Anharmonic zero-point energy of singlet FCCl

In dimensionless normal coordinates q ∈ ℝ³, without rotational and Coriolis terms, model singlet FCCl by H = Σωᵢ(pᵢ² + qᵢ²)/2 + V₃ + V₄ + 0.01Σqᵢ⁶, with pᵢ = −i∂ᵢ. In cm⁻¹, ω₁ = 1169 (C–F stretch), ω₂ = 734 (C–Cl stretch) and ω₃ = 442 (bend), and

V₃ = −88q₁³ + 47q₁²q₂ + 16q₁q₂² − 17q₁q₂q₃ − 33q₂³ − 43q₂²q₃ − 18q₂q₃² − 14q₃³,
V₄ = 8.7q₁⁴ − 7.3q₁³q₂ − 6.5q₁²q₂² − 2.6q₁²q₃² + 2.5q₂⁴ + 6.5q₂³q₃ + 4.8q₂²q₃² + 0.46q₃⁴.

These are the leading terms, rounded, of a fit to B3LYP/def2-TZVPP gradients, and the sextic wall is added by hand. Bound the lowest eigenvalue E. All claims are about this model, not about experiment.

Bounds, including any figure marked "at least", are rounded outwards (lower ones down, upper ones up), and the threshold for t is rounded up. Widths and percentages come from the printed numbers.

The wall is needed. Without it, the potential along q = t(1, 1, 0) is 951.5t² − 58t³ − 2.6t⁴, negative beyond t = 11.0, so a wave packet moved out there has arbitrarily low energy.

The harmonic ground state has energy 1172.5, plus ¾(8.7 + 2.5 + 0.46) + ¼(−6.5 − 2.6 + 4.8) = 7.67 from V₄ and 0.05625 from the wall. So E ≤ 1180.22625. At second order, V₃'s mean slopes lower this by 124²/2338 + 35²/1468 + 42.5²/884 = 9.45, and its three-quantum states by 2.65 (1.66 from q₁³). The result, 1168.13, is no bound.

For polynomials Wᵢ(q), ‖(∂ᵢ + Wᵢ)ψ‖² ≥ 0 says that pᵢ² ≥ ∂ᵢWᵢ − Wᵢ². So E ≥ L if the potential plus Σωᵢ(∂ᵢWᵢ − Wᵢ²)/2 − L is a sum of squares. A semidefinite program finds W and a Gram matrix of size 20, which are then made exact and checked. The slack is the distance from L to the best upper bound, 1168.47, relative to the 11.8 by which the harmonic state lies above that.

terms in Wᵢ | coefficients | L | slack | time
linear | 12 | 818.7 | 2960% | 100 ms
linear, and qᵢ², qᵢ³ | 18 | 1096.5 | 610% | 100 ms
any quadratic (without qᵢ³) | 30 | 1039.1 | 1100% | 100 ms
cubic in qᵢ and one other mode | 48 | 1161.3 | 61% | 100 ms
any cubic | 60 | 1166.1 | 20% | 200 ms

Ritz's method gives E ≤ 1170.93 with up to 2 quanta (10 states), 1168.48 with up to 4 quanta (35 states) and 1168.47 with up to 6 quanta (84 states). Up to 14 quanta change none of these digits.

The last certificate's largest terms are

W₁ ≈ 0.999q₁ − 0.074q₁² − 0.071 + 0.031q₁q₂ + 0.006q₂²
W₂ ≈ q₂ − 0.045q₂q₃ − 0.044q₂² − 0.026 + 0.013q₁²
W₃ ≈ 0.998q₃ − 0.072 − 0.032q₃² − 0.02q₂² − 0.019q₂q₃

To first order, −88q₁³ calls for 3·(−88)/3507 = −0.075 as the coefficient of q₁² in W₁; the optimum has −0.074. The dual program is a relaxation: it minimizes the energy over moments of q that obey just these inequalities. The next table gives the fall in L when one Wᵢ alone is kept linear, and uncertified moments for linear W / cubic W / the best Ritz state.

mode | loss | ⟨q⟩ | ⟨q²⟩ | ⟨q⁴⟩
1 (1169) | 130 | 0.065 / 0.106 / 0.105 | 0.824 / 0.521 / 0.518 | 73.35 / 0.45 / 0.82
2 (734) | 55 | 0.047 / 0.048 / 0.047 | 0.744 / 0.507 / 0.506 | 78.17 / 0.59 / 0.77
3 (442) | 31 | 0.041 / 0.097 / 0.096 | 0.644 / 0.515 / 0.514 | 24.96 / 0.75 / 0.80

Of the first row's slack, the second row (one-mode terms) removes 79%, and the fourth (those and pairs of modes) 98%. For this model of singlet FCCl, 1166.1 ≤ E ≤ 1168.47, a width of 0.20% of E. The harmonic value 1172.5 is too high by at least 4.0, and the second-order one is not excluded. With the wall raised from 0.01, the same methods give [1167.1, 1168.6] (width 1.5) at 0.03 and [1168.14, 1169.03] (width 0.89) at 0.1.

Gaps and ratios use the printed bounds unless stated. Intermediate decimals and uncertified values are each rounded from full precision, but the second-order result uses the printed terms. The final lower bound is the row 'any cubic', and needs its whole certificate, not just the terms printed.